Barta bounds for the 4fδ level of NaH¹¹⁺ at R = 0.6

An electron in ℝ³ has H = −½Δ − 11/r_A − 1/r_B in atomic units, with A and B fixed 0.6 apart. With ξ = (r_A+r_B)/0.6 and η = (r_B−r_A)/0.6, 4fδ is ρ²e^(2iφ)f(ξ)g(η), in cylindrical ρ and φ, where f has no node and g has one node. We enclose its energy E without any integral.

Bounds are rounded outwards (lower ones down, upper ones up). Gaps come from the printed bounds.

For E = −(50/9)p², 2r_Ar_B(H−E) acts on fg as the sum of
X = −(ξ²−1)∂² − 6ξ∂ + p²(ξ²−1) − 7.2ξ and Y = −(1−η²)∂² + 6η∂ + p²(1−η²) − 6η.
X's lowest eigenvalue α and Y's second β grow with p and cancel at 4fδ, so α + β ≥ 0 at some p proves E ≥ −(50/9)p². Barta's inequality, applied between the nodes, keeps them within the ranges of Xf/f and Yg/g for trial functions with the right numbers of nodes. These ratios have poles unless Xf and Yg vanish at the nodes.

From below, take p = 0.9005, t = (ξ−1)/(ξ+1) in [0,1), and f = (ξ+1)^(0.998) e^(−0.9005ξ)h(t). Then Xf/f has the term (1.801×3.998 − 7.2)ξ ≥ 0.000398, and the rest is −4.7914 − 2.9920t − [t(1−t)²h″ + (3 − 3.606t − 2.996t²)h′]/h. Put h = exp(∫v dt) with v = 0.415. That makes the rest
−6.0364 − 1.6677t + 1.5878t² − 0.1722t³,
whose turning and end values are −6.0364 at t = 0, −6.5032 at 0.58 and −6.2886 at 1. Adding the ξ term's 0.000398, α ≥ −6.503.
Put g = (η−0.238)exp(∫v dη) with v = ℓ + (η−0.238)(0.027 − 0.004η), where ℓ ≈ 0.7569 has the least degree that makes Yg vanish at 0.238. Then Yg/g = 0.8109 − 6η − 0.8109η² − (1−η²)(0.5911 + 0.0340η − 0.0052η² − 0.0002η³ + (2×10⁻⁵)η⁴) + 6η(0.7504 + 0.0280η − 0.004η²) − (−6.3063 − 1.5217η − 0.054η² + 0.008η³), the last bracket coming from differentiating the factor (η−0.238). That is
6.5260 − 0.0095η + 0.0072η² + 0.0022η³ − 0.0052η⁴ − 0.0002η⁵ + (2×10⁻⁵)η⁶,
whose turning and end values are 6.5356 at η = −1, 6.5356 at −0.95 and 6.5204 at 1. So β ≥ 6.520, α + β ≥ 0.017, and E ≥ −(50/9)(0.9005)² ≥ −4.506. Here and below, coefficients are shown rounded, but each step and value uses the exact ones.

From above, take p = 0.88, and f = (ξ+1)^(1.09) e^(−0.88ξ)h(t). Then Xf/f has the term (1.76×4.09 − 7.2)ξ ≤ −0.0016, and the rest is −5.188 − 3.368t − [t(1−t)²h″ + (3 − 3.34t − 3.18t²)h′]/h. Put h = exp(∫v dt) with v = 0.5. That makes the rest
−6.688 − 1.948t + 2.09t² − 0.25t³,
whose turning and end values are −6.688 at t = 0, −7.172 at 0.51 and −6.797 at 1. Adding the ξ term's −0.0016, α ≤ −6.69.
Put g = (η−0.24)exp(∫v dη) with v ≈ 0.764, which makes Yg vanish at 0.24. Then Yg/g = 0.774 − 6η − 0.774η² − (1−η²)(0.584) + 6η(0.764) − (−6.367 − 1.528η)
= 6.557 + 0.112η − 0.191η²,
whose turning and end values are 6.255 at η = −1, 6.574 at 0.29 and 6.479 at 1. So β ≤ 6.58, α + β ≤ −0.11, and E ≤ −(50/9)(0.88)² ≤ −4.30.

At p = 0.9005, α's floor −6.503 becomes −7.79 without the coefficient 0.415. At p = 0.9005, β's floor 6.520 becomes 5.00 with the node 0.238 at 0.188, 5.24 with the node 0.238 at 0.288, 6.33 without the coefficient 0.027 and 6.505 without the coefficient −0.004. Without (ξ+1)^(0.998), Xf/f would fall like −1.797ξ and give no bound.

Tuning p, the nodes and the polynomials in the two exponents, of the listed degrees in t and η, gives these bounds on E. It starts from a fit to the finite-difference results below. The slack is how far the floors lie under α and β at the true p.
degrees | lower | upper | gap/(−E) | slack under α, β | time
0, 1 | −4.93 | −3.72 | 27% | 1, 0.2 | 30 ms
0, 2 | −4.87 | −3.74 | 25% | 1, 0.01 | 40 ms
1, 3 | −4.50 | −4.37 | 2.9% | 0.02, 0.0009 | 50 ms
1, 4 | −4.50 | −4.37 | 2.9% | 0.02, 2×10⁻⁵ | 60 ms
2, 5 | −4.4924 | −4.4896 | 0.062% | 0.003, <10⁻⁶ | 60 ms
3, 7 | −4.49140 | −4.49108 | 0.0071% | 0.0001, <10⁻⁶ | 80 ms
4, 9 | −4.491371 | −4.491355 | 0.00036% | 2×10⁻⁵, <10⁻⁶ | 90 ms

Finite differences, uncertified, give E ≈ −4.49136 and α = −β ≈ −6.526, with g vanishing at η ≈ 0.238.